Extended Bose–Hubbard model on the two-leg ladder at fixed chemical potential: moment bootstrap

Each site of the infinite two-leg ladder holds any number of bosons, n = b†b. A site has 2 leg bonds and 1 rung bond.
H = −Σ_leg (b_i†b_j + h.c.) − ¼ Σ_rung (b_i†b_j + h.c.) + ½ Σ_leg n_i n_j + (1/8) Σ_rung n_i n_j + 2 Σ n_i(n_i − 1) − 2 Σ n_i.
Bound e, the lowest energy per site over all particle numbers.

Bounds and proved ranges are rounded outwards (lower ends down, upper ends up). Gaps come from the rounded bounds.

For a first lower bound, dropping (b_i − b_j)†(b_i − b_j) ≥ 0 and n_i n_j ≥ 0 from every bond leaves 2n(n − 1) − (17/4)n on each site. For n = 0, 1, 2, … this convex function starts 0, −17/4, −9/2, −3/4, 7, so e ≥ −9/2.

Trial states give the upper bounds −2.403 from a mean-field product with ⟨n⟩ = 1.05 and |⟨b⟩| = 0.93; −2.517 from a product of clusters of 4 sites; −2.483, −2.562, −2.581 and −2.583 from matrix-product states of bond dimension 2, 4, 8 and 12.

The bootstrap works with the moments of a large periodic lattice's ground state, which stays a ground state when averaged over the space group, complex conjugation and the global phase. Let 1 be a neighbour of site 0 across a leg bond and 2 be a neighbour across a rung bond, and average over the choices. Then
e = −2⟨n⟩ + 2⟨b†²b²⟩ − 2⟨b₀†b₁⟩ − ¼⟨b₀†b₂⟩ + ½⟨n₀n₁⟩ + (1/16)⟨n₀n₂⟩.
Minimizing this under constraints that the ground state obeys gives a lower bound. For any operators O, the matrix ⟨O†O′⟩ is positive (positivity), and ⟨[H, O]⟩ = 0 (stationarity). As no O can lower the energy, the matrix G(O, O′) = ½⟨O†[H, O′] + O′†[H, O]⟩ is positive too (stability). For example,
G(b, b) = 2⟨n⟩ − 4⟨b†²b²⟩ + 2⟨b₀†b₁⟩ + ¼⟨b₀†b₂⟩ − ⟨n₀n₁⟩ − (1/8)⟨n₀n₂⟩
G(b†, b†) = −2 + (57/8)⟨n⟩ + 4⟨b†²b²⟩ − 2⟨b₀†b₁⟩ − ¼⟨b₀†b₂⟩ + ⟨n₀n₁⟩ + (1/8)⟨n₀n₂⟩
G(n, n) = 2⟨b₀†b₁⟩ + ¼⟨b₀†b₂⟩
G(b², b²) = −8⟨b†³b³⟩ + 4⟨b₀†²b₀b₁⟩ + ½⟨b₀†²b₀b₂⟩ − 2⟨b₀†²b₁†b₀²b₁⟩ − ¼⟨b₀†²b₂†b₀²b₂⟩
G(b†b², b†b²) = −2⟨b†²b²⟩ − 10⟨b†³b³⟩ − 4⟨b†⁴b⁴⟩ + 4⟨b₀†²b₀b₁⟩ + ½⟨b₀†²b₀b₂⟩ − ⟨b₀†²b₁†b₀²b₁⟩ − (1/8)⟨b₀†²b₂†b₀²b₂⟩ + 2⟨b₀†³b₀²b₁⟩ + ¼⟨b₀†³b₀²b₂⟩ − ⟨b₀†³b₁†b₀³b₁⟩ − (1/8)⟨b₀†³b₂†b₀³b₂⟩
G(b†², b†²) = (105/2)⟨n⟩ + 48⟨b†²b²⟩ + 8⟨b†³b³⟩ − 8⟨b₀†b₁⟩ − ⟨b₀†b₂⟩ + 8⟨n₀n₁⟩ + ⟨n₀n₂⟩ − 4⟨b₀†²b₀b₁⟩ − ½⟨b₀†²b₀b₂⟩ + 2⟨b₀†²b₁†b₀²b₁⟩ + ¼⟨b₀†²b₂†b₀²b₂⟩
G(b, b†b²) = −2⟨b†²b²⟩ − 4⟨b†³b³⟩ + 2⟨b₀†²b₀b₁⟩ + ¼⟨b₀†²b₀b₂⟩ − ⟨b₀†²b₁†b₀²b₁⟩ − (1/8)⟨b₀†²b₂†b₀²b₂⟩

The first rung is positivity for the operators 1, b₀², b₀³, and b, b† and n on site 0 and its 3 neighbours. Later rungs add stationarity and stability, which grow with the moments in use, and these groups of operators with their adjoints (not counting any that the first rung has):
hops (6 operators): b_i†b_j, n_j on bonds at site 0
far (48 operators): b within seven steps
two-step (14 operators): b_i†b_k for two-step paths that contain site 0
cubics (32 operators): b_i, n_i b_i, n_i b_j, b_i†b_j² on the hops' bonds
pairs (13 operators): b_i², b_i b_j there
quartics (19 operators): b_i†²b_i², b_i†²b_i b_j, n_i n_j there
integers: ⟨O†(n₀ − m)(n₀ − m − 1)O′⟩ is positive, for m = 0…3 and O of degree 2 or less
Each dual certificate is checked in interval arithmetic. Its residual is controlled by a priori bounds ⟨b†ᵏbᵏ⟩ ≤ 2.1, 2.2, 1.8, 1.9, … for k = 1, 2, …, which follow from G(bᵏ, bᵏ) ≥ 0.

Each row keeps the earlier constraints. Where there was a choice, the first column shows the gap that each candidate would leave, and the best was taken. Gaps to −2.583 are relative to the size of the best trial state's hopping energy, which is 2.05.
gap if added | added | moments | largest matrix | e ≥ | gap | seconds (other candidates excluded)
– | first rung | 11 | 5 | −3.811 | 60% | 0.03
– | stationarity and stability | 25 | 5 | −3.811 | 60% | 0.03
hops 15%, far 60%, two-step 34%, cubics 20%, pairs 60%, quartics 54%, integers 54% | hops | 88 | 11 | −2.881 | 15% | 0.06
far 14%, two-step 11%, cubics 9.9%, pairs 11%, quartics 9.2%, integers 14% | quartics | 195 | 30 | −2.772 | 9.2% | 0.1
far 9.2%, two-step 6.3%, cubics 8.4%, pairs 9.1%, integers 8.9% | two-step | 236 | 44 | −2.713 | 6.3% | 0.2
far 6.1%, cubics 5.4%, pairs 6.0%, integers 6.2% | cubics | 507 | 44 | −2.694 | 5.4% | 0.6
far 3.4%, pairs 5.4%, integers 5.3% | far | 1406 | 44 | −2.652 | 3.4% | 6
pairs 3.3%, integers 3.3% | integers | 1412 | 44 | −2.651 | 3.3% | 6
– | pairs | 1412 | 44 | −2.650 | 3.3% | 7
The last rung has 128 stationarity equations. Its gap is 7.8% without stability, 5.6% without cubics, 5.4% without hops, 5.3% without far, 4.7% without two-step, 4.6% without quartics, 3.4% without stationarity and still 3.3% without integers or without pairs.

Some optimal moments of the first and last rungs follow. They are uncertified, and quantities at an optimum use their unrounded values. Extremizing a moment on the last rung, with the energy held below the best trial state's, proves a range for it. A dash marks a first-rung moment that isn't in e, or a range that wasn't calculated.
moment | first rung | last rung | proved range
⟨n⟩ | 1.22 | 1.08 | 0.98 to 1.19
⟨b†²b²⟩ | 0.27 | 0.50 | 0.34 to 0.68
⟨b₀†b₁⟩ | 1.22 | 0.93 | 0.80 to 1.04
⟨b₀†b₂⟩ | 1.220 | 0.813 | –
⟨n₀n₁⟩ | 1.487 | 1.029 | –
⟨b†³b³⟩ | – | 0.092 | –
At the last optimum, G(b, b†b²)² ≤ G(b, b) G(b†b², b†b²) reads 0.320² ≤ 1.06 × 0.892. The bounds leave open whether the density is exactly 1. In all, −2.650 ≤ e ≤ −2.583. Fitted to the last rung's moments, the operator A ≈ b₀ + 0.82n₀b₀ − 0.72 Σ_leg b_j − 0.17 Σ_rung b_j + 0.081n₀ Σ_leg b_j − 0.013n₀ Σ_rung b_j − 0.053 Σ_leg n_j b_j − 0.055 Σ_rung n_j b_j has ⟨A†A⟩ = 0.0045 before rounding, against 1.1 for its first term alone, so its square is a nearly tight constraint.

With stationarity, stability, hops, quartics and two-step added, at other chemical potentials:
coefficient of Σ n | e ≥ | trial state's e | ⟨n⟩
0 | −0.96 | −0.84 | 0.46 to 0.83
−1 | −1.74 | −1.60 | 0.64 to 1.04
−3 | −3.90 | −3.75 | 1.04 to 1.44
−4 | −5.29 | −5.13 | 1.25 to 1.65